Bounding an observable with 2-RDM conditions: one B–H σ bond and two B–N π bonds of iminoborane with its B–H3 bond stretched to 2.35 Å

Iminoborane (BH₂N, SMILES B=N), with its B–H3 bond stretched from 1.14 to 2.35 Å. It lies along z. Bond lengths in Å: B–N 1.24. We keep 6 electrons in 6 localized RHF/6-31G orbitals, and freeze the other 8. Filled in the mean field: 1 = σ(B–H3), 2 = πx(B–N), 3 = πy(B–N). Empty: 4 = πx*(B–N), 5 = πy*(B–N), 6 = σ*(B–H3).

H = Σ h_pq E_pq + ½ Σ (pq|rs)(E_pq E_rs − δ_qr E_ps), where E_pq = a_p†a_q + b_p†b_q, and a and b annihilate up and down electrons. Our bounds are for this finite model, defined by these rounded integrals, with h_pq = h_qp, (pq|rs) = (qp|rs) = (rs|pq) and all others zero. All energies are in millihartree.
h11 = −1735, h22 = −2392, h33 = −2392, h44 = −1914, h55 = −1914, h66 = −1626, h16 = −270, h24 = 179, h35 = 179
(11|11) = 426, (11|22) = 230, (11|33) = 230, (11|44) = 300, (11|55) = 300, (11|66) = 442, (22|22) = 539, (22|33) = 492, (22|44) = 448, (22|55) = 417, (22|66) = 243, (33|33) = 539, (33|44) = 417, (33|55) = 448, (33|66) = 243, (44|44) = 464, (44|55) = 426, (44|66) = 316, (55|55) = 464, (55|66) = 316, (66|66) = 484
(12|12) = 6, (13|13) = 6, (14|14) = 27, (15|15) = 27, (16|16) = 162, (23|23) = 24, (24|24) = 118, (25|25) = 12, (26|26) = 6, (34|34) = 12, (35|35) = 118, (36|36) = 6, (45|45) = 19, (46|46) = 28, (56|56) = 28
(11|16) = −17, (11|24) = 52, (11|35) = 52, (22|16) = 75, (22|24) = −102, (22|35) = −88, (33|16) = 75, (33|24) = −88, (33|35) = −102, (44|16) = 106, (44|24) = −5, (44|35) = −9, (55|16) = 106, (55|24) = −9, (55|35) = −5, (66|16) = −32, (66|24) = 56, (66|35) = 56
(12|14) = 12, (12|26) = 6, (12|46) = 12, (13|15) = 12, (13|36) = 6, (13|56) = 12, (14|26) = 12, (14|46) = 27, (15|36) = 12, (15|56) = 27, (16|24) = 25, (16|35) = 25, (23|25) = −7, (23|34) = −7, (23|45) = 15, (24|35) = 95, (25|34) = 12, (25|45) = 2, (26|46) = 13, (34|45) = 2, (36|56) = 13

We want two-sided bounds on A = n1, the number of electrons in σ(B–H3), in the lowest singlet. Which conditions matter for it? The variational 2-RDM (two-electron reduced density matrix) lower bound, or bootstrap, is a semidefinite program. Its unknowns are the one- and two-body moments (expectation values), and it minimizes ⟨H⟩ under conditions that the true state meets. The moments that it finds, the minimizer, need not be those of any state. They can be taken real, and averaged over spin rotations and the changes of orbitals' signs that leave H unchanged. We start with the sum rules ⟨N⟩ = 6, ⟨E_pq N⟩ = 6⟨E_pq⟩ and ⟨S²⟩ = 0, and with ⟨O†O⟩ ≥ 0 for every O that removes two electrons (the P condition), adds two (Q) or moves one (G). To bound A, we minimize ⟨A⟩ or ⟨−A⟩ instead, with the ceiling ⟨H⟩ ≤ −7918.08, which is just above the energy of the trial state. At each step we try further conditions, going on to larger ones, up to a limit, if none gains much. We shortlist them by their results, and from that list keep the cheapest that narrows the range at least half as much as the best. Tables also give the gain in the energy bound.

For orbital 1, say, α1 = a1†a1, β1 = b1†b1, α1′ = 1 − α1, n1 = E11, m1 = 2 − n1, S1 is its spin, and z1 and s1 project on zero and single occupation. A configuration lists the number of electrons in each orbital. We compare with a trial state, here the lowest singlet eigenvector, at −7918.083. Its main configurations, with their weights rounded down, are 222000 82.3%, 022002 11.1%, 211110 1.8%, 202200 1.1%, 220020 1.1%, 112101 0.57%. Numbers are computed in floating point unless they are called proved. Proved bounds are rounded outwards. Unproved energies and gains can be off by 1 in their last digit, as we round them so that they add up. Working uses the printed numbers, an expectation value given without working uses the unrounded moments, and a 0 may be a small number rounded.

The trial state has ⟨A⟩ = 1.7512. Adding λA to H, made Hermitian, would change its energy by λ⟨A⟩ − ½χλ² to second order, with χ = 1.71 per hartree. So actual states with a small extra energy g can shift ⟨A⟩ by about √(2χg). P, Q and G bound the energy by −7926.429, which is g = 8.349 below the ceiling, and that suggests a range of ±0.1690. Diagonalizing H + λA for all λ shows that actual singlet states within that g shift it by −0.1923 and +0.1426 at most.

Step 1. The range is 1.5579 to 1.8878, a width of 0.3299. We always look at the end that is further from the trial state's value. Here that is the lower end, the minimizer of ⟨A⟩. We show a few of the moments, rounded, in units of 10⁻⁴. We mostly pick ones that differ a lot from the trial state's, or that A or a test below depends on.
moment | meaning | trial state | minimizer
n1 | electrons in σ(B–H3) | 17512 | 15579
n6 | electrons in σ*(B–H3) | 2482 | 4430
z1 | σ(B–H3) empty | 1181 | 2188
m1n4 | holes in σ(B–H3) times electrons in πx*(B–N) | 196 | 626
m1n6 | holes in σ(B–H3) times electrons in σ*(B–H3) | 4838 | 8794
S1·S2 | spin correlation of σ(B–H3) and πx(B–N) | −40 | −44
E61² | a pair from σ(B–H3) to σ*(B–H3) | −6400 | −8199
Against the trial state, the minimizer changes the terms of H that move no electrons by +49.78. Among the others, it saves most on moving a pair from σ(B–H3) to σ*(B–H3) (−29.13).
With K = n4 + n5 + n6 electrons excited, ⟨K(K − 1)⟩/⟨K⟩ would be 1 for double excitations alone. It is 1.15 in the trial state and 1.42 in the minimizer, whose excitations come in larger bunches.

To find the numbered tests, we scan thousands of simple inequalities at the minimizer, and pick a few that it breaks, favouring short ones with a large estimated gain. For contrast, we sometimes add one that it meets.

Erdahl's T1 condition is ⟨O†O + OO†⟩ ≥ 0 for any sum O of products of three annihilators. The three-body terms cancel.
(1) This tests the amplitude for moving two electrons from σ(B–H3) and πx*(B–N) to πx(B–N) and σ*(B–H3) with the T1 operators u = a1b4a6, v = b1a4a6 and w = a2a6b6, writing (u,v) for ⟨u†v + vu†⟩.
(u,u) = ⟨α1β4α6 + α1′β4′α6′⟩ = ⟨α1′ − α1′β4 − α1′α6 + β4α6⟩ = 2210 − 166 − 2198 + 151 = −3, which is already impossible
(v,v) = ⟨β1α4α6 + β1′α4′α6′⟩ = ⟨β1′ − β1′α4 − β1′α6 + α4α6⟩ = 2210 − 166 − 2199 + 136 = −19, which is already impossible
(w,w) = ⟨α2α6β6 + α2′α6′β6′⟩ = ⟨α2′ − α2′α6 − α2′β6 + α6β6⟩ = 360 − 145 − 145 + 2187 = 2257
(u,v) = ⟨−a1†b4†b1a4⟩ = 18
(u,w) = ⟨−a2†b6†b4a1⟩ = 395
(v,w) = ⟨a2†b6†b1a4⟩ = −133
For O = 5u − 2v − w, (O,O) = 25(−3) + 4(−19) + 2257 − 20(18) − 10(395) + 4(−133) = −2736, which is impossible. The trial state gives 890.

(2) W = 3 S1·S2 + 2 S1·S3 vanishes unless σ(B–H3) has an unpaired electron. If only orbital 2 has one too, W ≥ −9/4, and if only 3 has, W ≥ −3/2. If both have, W is 5/4 in the quartet and −5/4 ± ½√7 in the doublets. So, rounding down, W ≥ −(21/8) s1.
⟨(21/8) s1 + 3 S1·S2 + 2 S1·S3⟩ = (21/8)(44) + 3(−44) + 2(−44) = −104.5, which is impossible. The trial state gives 130.

T2 is like T1, but for products of a creator followed by two annihilators.
(3) This tests the amplitude for moving two electrons from σ(B–H3) and πx*(B–N) to πx(B–N) and σ*(B–H3) with the T2 operators u = b1†a1a6, v = b2†a1a4 and w = b3†a1a5.
(u,u) = ⟨α1β1′α6 + α1′β1α6′⟩ = ⟨α1′ − α1′β1′ − α1′α6 + β1′α6⟩ = 2210 − 2188 − 2198 + 2199 = 23
(v,v) = ⟨α1β2′α4 + α1′β2α4′⟩ = ⟨α1′ − α1′β2′ − α1′α4 + β2′α4⟩ = 2210 − 171 − 147 + 246 = 2138
(w,w) = ⟨α1β3′α5 + α1′β3α5′⟩ = ⟨α1′ − α1′β3′ − α1′α5 + β3′α5⟩ = 2210 − 171 − 147 + 246 = 2138
(u,v) = ⟨−a6†b2†b1a4⟩ = 395
(u,w) = ⟨−a6†b3†b1a5⟩ = 395
(v,w) = ⟨−a5†b2†b3a4⟩ = 88
For O = 6u − v − w, (O,O) = 36(23) + 2138 + 2138 − 12(395) − 12(395) + 2(88) = −4200, which is impossible. The trial state gives 603.

Braces limit O to some orbitals. Three sets in braces give the orbitals for each of O's three factors. Doublet or quartet limits O to that spin. We can ask that a few orbitals have a positive reduced density matrix, with only the electron numbers and spins that the other orbitals can complete. Its higher moments are new unknowns, shared with any other condition on those orbitals. The Brillouin conditions are ⟨[H, E_pq]⟩ = 0, which holds in any eigenstate.
A condition's cost is its number of Lagrange multipliers: one for an equation or inequality, and r(r + 1)/2 for each spin block with r rows, which makes 2034 for P, Q and G.
To search for good orbitals for a type of condition, we estimate the gains of many choices for the end that we look at, solve with up to three of the most promising, and list the best for that end. Other candidates may just take the orbitals of a numbered test. In all we solve with 17 conditions, and list 10. From a long list like this one we also drop some at random, but never the best of all for that end.
condition | cost | energy gain | least ⟨A⟩ | greatest ⟨A⟩ | width
(2) alone | 1 | 0.200 | 1.5592 | 1.8861 | 0.3269
(3) with any coefficients | 6 | 1.873 | 1.5770 | 1.8692 | 0.2922
(1) with any coefficients | 6 | 0.843 | 1.5687 | 1.8821 | 0.3134
Brillouin conditions | 15 | 0.000 | 1.5580 | 1.8877 | 0.3297
density matrix of {1,4,6} | 105 | 0.990 | 1.5659 | 1.8805 | 0.3146
(2) for every choice of orbitals | 120 | 0.275 | 1.5598 | 1.8859 | 0.3261
T2 on {2,4}†{1,6}{2,4} | 172 | 1.076 | 1.5769 | 1.8835 | 0.3066
T2 on {1,2,3}†{1}{4,5,6} | 216 | 2.355 | 1.5820 | 1.8661 | 0.2841
T1 on {1,2,4,6} | 220 | 2.310 | 1.5893 | 1.8706 | 0.2813
doublet T1 on {1,6}{1,2,4}{2,4,5,6} | 435 | 2.560 | 1.5920 | 1.8685 | 0.2765
The Brillouin conditions close 0% of the energy gap, and under 1% of the range. We keep (3) with any coefficients.

Step 2. We look at the lower end, the minimizer of ⟨A⟩.
moment | meaning | trial state | minimizer
n1 | electrons in σ(B–H3) | 17512 | 15770
n6 | electrons in σ*(B–H3) | 2482 | 4251
m1n6 | holes in σ(B–H3) times electrons in σ*(B–H3) | 4838 | 8330
m2n4 | holes in πx(B–N) times electrons in πx*(B–N) | 860 | 1109
E61² | a pair from σ(B–H3) to σ*(B–H3) | −6400 | −7890
⟨K(K − 1)⟩/⟨K⟩ is 1.43, against 1.15 in the trial state.

(4) X = α2′ + β2′ − α4 takes integer values, so X(X − 1) ≥ 0.
⟨½X(X − 1)⟩ = ⟨α4 + α2′β2′ − α2′α4 − β2′α4⟩ = 343 + 177 − 325 − 230 = −35, which is impossible. The trial state gives 5.2.

(5) This tests the amplitude for moving a pair from σ(B–H3) to πx*(B–N) with the T1 operators u = a1b1a6, v = a4b4a6 and w = a5b5a6.
(u,u) = ⟨α1β1α6 + α1′β1′α6′⟩ = ⟨α6 + α1′β1′ − α1′α6 − β1′α6⟩ = −29, which is already impossible
(v,v) = ⟨α4β4α6 + α4′β4′α6′⟩ = ⟨1 − α4 − β4 − α6 + α4β4 + α4α6 + β4α6⟩ = 7690
(w,w) = ⟨α5β5α6 + α5′β5′α6′⟩ = ⟨1 − α5 − β5 − α6 + α5β5 + α5α6 + β5α6⟩ = 7690
(u,v) = ⟨a4†b4†b1a1⟩ = −453
(u,w) = ⟨a5†b5†b1a1⟩ = −453
(v,w) = ⟨a5†b5†b4a4⟩ = 75
For O = 20u + v + w, (O,O) = 400(−29) + 7690 + 7690 + 40(−453) + 40(−453) + 2(75) = −32310, which is impossible. The trial state gives 9114.

The stability condition is ⟨[O†, [H, O]]⟩ ≥ 0 for every combination O of the E_pq, which keeps N and S and so can't lower the energy.
We solve with 13 conditions, and list 9.
condition | cost | energy gain | least ⟨A⟩ | greatest ⟨A⟩ | width
Brillouin conditions | 15 | 0.000 | 1.5770 | 1.8692 | 0.2922
(4) for every choice of orbitals | 30 | 0.396 | 1.5853 | 1.8677 | 0.2824
T1 on {6}{1,4,5}{1,4,5} | 51 | 1.004 | 1.5937 | 1.8629 | 0.2692
density matrices of {1,4,6} and {1,5,6} | 210 | 1.550 | 1.6012 | 1.8577 | 0.2565
T1 on {1,2,4,6} | 220 | 1.527 | 1.6008 | 1.8579 | 0.2571
T1 on {1,4,5,6} | 220 | 1.732 | 1.6021 | 1.8553 | 0.2532
quartet T2 on {1,2,4,6} | 300 | 0.702 | 1.5887 | 1.8651 | 0.2764
quartet T2 on {1,2,3,5,6}†{1,5,6}{3,5,6} | 465 | 0.786 | 1.5893 | 1.8640 | 0.2747
stability condition | 666 | 0.000 | 1.5770 | 1.8692 | 0.2922
We keep T1 on {6}{1,4,5}{1,4,5}.

Step 3. We look at the lower end, the minimizer of ⟨A⟩.
moment | meaning | trial state | minimizer
n1 | electrons in σ(B–H3) | 17512 | 15937
n6 | electrons in σ*(B–H3) | 2482 | 4125
m2n6 | holes in πx(B–N) times electrons in σ*(B–H3) | 190 | 610
m3n5 | holes in πy(B–N) times electrons in πy*(B–N) | 860 | 1091
E61² | a pair from σ(B–H3) to σ*(B–H3) | −6400 | −7764
⟨K(K − 1)⟩/⟨K⟩ is 1.44, against 1.15 in the trial state.

(6) X = α3′ + β3′ − α5 takes integer values, so X(X − 1) ≥ 0.
⟨½X(X − 1)⟩ = ⟨α5 + α3′β3′ − α3′α5 − β3′α5⟩ = 338 + 178 − 320 − 225 = −29, which is impossible. The trial state gives 5.2.

(7) The spin of πx*(B–N) can't pair fully with πx(B–N) and πy*(B–N) at once. They have spin j ≤ 1, and its product with a spin ½ is at least −(j + 1)/2. So S4·(S2 + S5) ≥ −s4.
⟨s4 + S2·S4 + S4·S5⟩ = 218 + (−142) + (−40) = 36, so it holds. The trial state gives 90.

(8) This tests the amplitude for moving two electrons from πx(B–N) and πx*(B–N) to πy(B–N) and πy*(B–N) with the T1 operators u = a2a4a6 and v = a3a5a6.
(u,u) = ⟨α2α4α6 + α2′α4′α6′⟩ = ⟨α2′ − α2′α4 − α2′α6 + α4α6⟩ = 354 − 320 − 172 + 133 = −5, which is already impossible
(v,v) = ⟨α3α5α6 + α3′α5′α6′⟩ = ⟨α3′ − α3′α5 − α3′α6 + α5α6⟩ = 354 − 320 − 172 + 133 = −5, which is already impossible
(u,v) = ⟨a3†a5†a4a2⟩ = −18
For O = u + v, (O,O) = −5 + (−5) + 2(−18) = −46, which is impossible. The trial state gives 1.5.

We solve with 26 conditions, and list 10.
condition | cost | energy gain | least ⟨A⟩ | greatest ⟨A⟩ | width
(8) alone | 1 | 0.616 | 1.6014 | 1.8577 | 0.2563
density matrix of {3,5} | 15 | 0.063 | 1.5946 | 1.8626 | 0.2680
Brillouin conditions | 15 | 0.015 | 1.5941 | 1.8629 | 0.2688
(6) for every choice of orbitals | 30 | 0.181 | 1.5957 | 1.8619 | 0.2662
T1 on {6}{2,3}{4,5} | 46 | 0.616 | 1.6014 | 1.8577 | 0.2563
quartet T2 on {1,6}†{2,3}{3,4,5} | 55 | 0.654 | 1.6016 | 1.8570 | 0.2554
T1 on {1,2,4,6} | 220 | 0.744 | 1.6051 | 1.8564 | 0.2513
doublet T2 on {2,3,4,5}†{1,6}{2,4} | 528 | 0.733 | 1.6100 | 1.8595 | 0.2495
quartet T2 on {1,4,5,6}†{1,3,4,5,6}{2,3,4,5,6} | 1830 | 2.023 | 1.6270 | 1.8439 | 0.2169
all of T1 | 2695 | 3.231 | 1.6566 | 1.8313 | 0.1747
We keep quartet T2 on {1,4,5,6}†{1,3,4,5,6}{2,3,4,5,6}.

Step 4. We look at the lower end, the minimizer of ⟨A⟩.
moment | meaning | trial state | minimizer
m1 | holes in σ(B–H3) | 2488 | 3730
n1 | electrons in σ(B–H3) | 17512 | 16270
n6 | electrons in σ*(B–H3) | 2482 | 3733
m1n6 | holes in σ(B–H3) times electrons in σ*(B–H3) | 4838 | 7268
E61² | a pair from σ(B–H3) to σ*(B–H3) | −6400 | −7530

(9) This tests the amplitude for moving a pair from πx*(B–N) to σ*(B–H3) with the T1 operators u = a1a6b6, v = a1a4b4 and w = a1a5b5.
(u,u) = ⟨α1α6β6 + α1′α6′β6′⟩ = ⟨α1′ − α1′α6 − α1′β6 + α6β6⟩ = 1865 − 1806 − 1829 + 1766 = −4, which is already impossible
(v,v) = ⟨α1α4β4 + α1′α4′β4′⟩ = ⟨α1′ − α1′α4 − α1′β4 + α4β4⟩ = 1865 − 84 − 65 + 155 = 1871
(w,w) = ⟨α1α5β5 + α1′α5′β5′⟩ = ⟨α1′ − α1′α5 − α1′β5 + α5β5⟩ = 1865 − 84 − 65 + 155 = 1871
(u,v) = ⟨a6†b6†b4a4⟩ = 85
(u,w) = ⟨a6†b6†b5a5⟩ = 85
(v,w) = ⟨a5†b5†b4a4⟩ = 46
For O = 20u − v − w, (O,O) = 400(−4) + 1871 + 1871 − 40(85) − 40(85) + 2(46) = −4566, which is impossible. The trial state gives 397.

Three-positivity is ⟨O†O⟩ ≥ 0 for every O with terms of degree one and three, with the three-body moments as new unknowns.
We solve with 21 conditions, and list 10.
condition | cost | energy gain | least ⟨A⟩ | greatest ⟨A⟩ | width
(9) alone | 1 | 0.187 | 1.6299 | 1.8421 | 0.2122
(9) with any coefficients | 6 | 0.188 | 1.6301 | 1.8421 | 0.2120
Brillouin conditions | 15 | 0.000 | 1.6271 | 1.8439 | 0.2168
T2 on {1,2,6} | 423 | 0.005 | 1.6271 | 1.8439 | 0.2168
quartet T2 on {2,3,4,5}†{1,6}{2,3,4,5,6} | 666 | 0.662 | 1.6432 | 1.8379 | 0.1947
density matrix of {1,2,4,6} | 860 | 0.741 | 1.6430 | 1.8358 | 0.1928
three-positivity on {1,4,6} | 1094 | 0.162 | 1.6299 | 1.8422 | 0.2123
density matrices of {1,2,4,6} and {1,4,5,6} | 1720 | 0.979 | 1.6473 | 1.8323 | 0.1850
all of T1 | 2695 | 1.222 | 1.6566 | 1.8296 | 0.1730
quartet T2 on {1,2,3,4,5}†{1,3,4,5,6}{2,3,4,5,6} | 2850 | 0.687 | 1.6434 | 1.8375 | 0.1941
We keep quartet T2 on {2,3,4,5}†{1,6}{2,3,4,5,6}.

Step 5. We look at the lower end, the minimizer of ⟨A⟩.
moment | meaning | trial state | minimizer
m1 | holes in σ(B–H3) | 2488 | 3568
n1 | electrons in σ(B–H3) | 17512 | 16432
n6 | electrons in σ*(B–H3) | 2482 | 3580
m3n5 | holes in πy(B–N) times electrons in πy*(B–N) | 860 | 1003
E61² | a pair from σ(B–H3) to σ*(B–H3) | −6400 | −7383

(10) X = β2′ + α3′ + β3′ − α5 − β5 takes integer values, so X(X − 1) ≥ 0.
⟨½X(X − 1)⟩ = ⟨α5 + β5 + β2′α3′ + β2′β3′ − β2′α5 − β2′β5 + α3′β3′ − α3′α5 − β3′α5 − α3′β5 − β3′β5 + α5β5⟩ = 334 + 334 + 93 + 41 − 93 − 59 + 163 − 298 − 203 − 203 − 298 + 170 = −19, which is impossible. The trial state gives 8.1.

We solve with 22 conditions, and list 10.
condition | cost | energy gain | least ⟨A⟩ | greatest ⟨A⟩ | width
(10) alone | 1 | 0.022 | 1.6441 | 1.8378 | 0.1937
Brillouin conditions | 15 | 0.000 | 1.6432 | 1.8379 | 0.1947
(10) for every choice of orbitals | 60 | 0.094 | 1.6464 | 1.8370 | 0.1906
density matrix of {2,3,4,5} | 860 | 0.948 | 1.6670 | 1.8241 | 0.1571
quartet T2 on {1,2,3,4,5} | 1275 | 0.000 | 1.6432 | 1.8379 | 0.1947
quartet T2 on {1,2,3,6}†{1,3,4,5,6}{2,3,4,5,6} | 1830 | 0.019 | 1.6433 | 1.8375 | 0.1942
T2 on {2,3,4,5}†{1,3,6}{1,3,5,6} | 2130 | 0.194 | 1.6480 | 1.8350 | 0.1870
all of T1 | 2695 | 0.566 | 1.6566 | 1.8294 | 0.1728
T2 on {2,3,4,5}†{1,2,3,6}{1,2,3,5,6} | 5476 | 0.214 | 1.6484 | 1.8347 | 0.1863
T2 on {1,2,3,4,6}†{1,2,4,5}{1,3,4,5,6} | 14575 | 0.430 | 1.6523 | 1.8311 | 0.1788
We keep the density matrix of {2,3,4,5}.

Step 6. We look at the lower end, the minimizer of ⟨A⟩.
moment | meaning | trial state | minimizer
m1 | holes in σ(B–H3) | 2488 | 3330
n1 | electrons in σ(B–H3) | 17512 | 16670
n6 | electrons in σ*(B–H3) | 2482 | 3328
E61² | a pair from σ(B–H3) to σ*(B–H3) | −6400 | −7201
E61E42 | electrons from σ(B–H3) to σ*(B–H3) and from πx(B–N) to πx*(B–N) | −358 | −686

T2′ extends T2 by letting each of its two squares add its own single annihilators, on any of the same orbitals, to O.
We solve with 8 conditions, and list 6.
condition | cost | energy gain | least ⟨A⟩ | greatest ⟨A⟩ | width
Brillouin conditions | 15 | 0.000 | 1.6670 | 1.8241 | 0.1571
stability condition | 666 | 0.000 | 1.6670 | 1.8241 | 0.1571
density matrices of {1,2,4,6} and {1,4,5,6} | 1720 | 0.502 | 1.6813 | 1.8152 | 0.1339
all of T1 | 2695 | 0.408 | 1.6780 | 1.8164 | 0.1384
T2′ on {1,2,4,6} | 2928 | 0.145 | 1.6712 | 1.8218 | 0.1506
T2 on {1,2,3,4,5,6}†{1,5,6}{1,3,4,6} | 8745 | 0.323 | 1.6782 | 1.8189 | 0.1407
We keep the density matrices of {1,2,4,6} and {1,4,5,6}.

For comparison, we add whole conditions to P, Q and G in place of ours.
condition | cost | energy gap | width | width with the Brillouin conditions too
all of T1 | 2695 | 2.238 | 0.1747 | 0.1747
all of T2′ | 30201 | 0.697 | 0.0984 | 0.0983

For the conditions that we kept, the Lagrange multipliers write A and −A as constants plus terms with nonnegative expectation values (sum-of-squares certificates, too long to print). Rounding them and the trial state, checking in exact arithmetic and rounding the result outwards proves 1.6812 ≤ ⟨A⟩ ≤ 1.8153.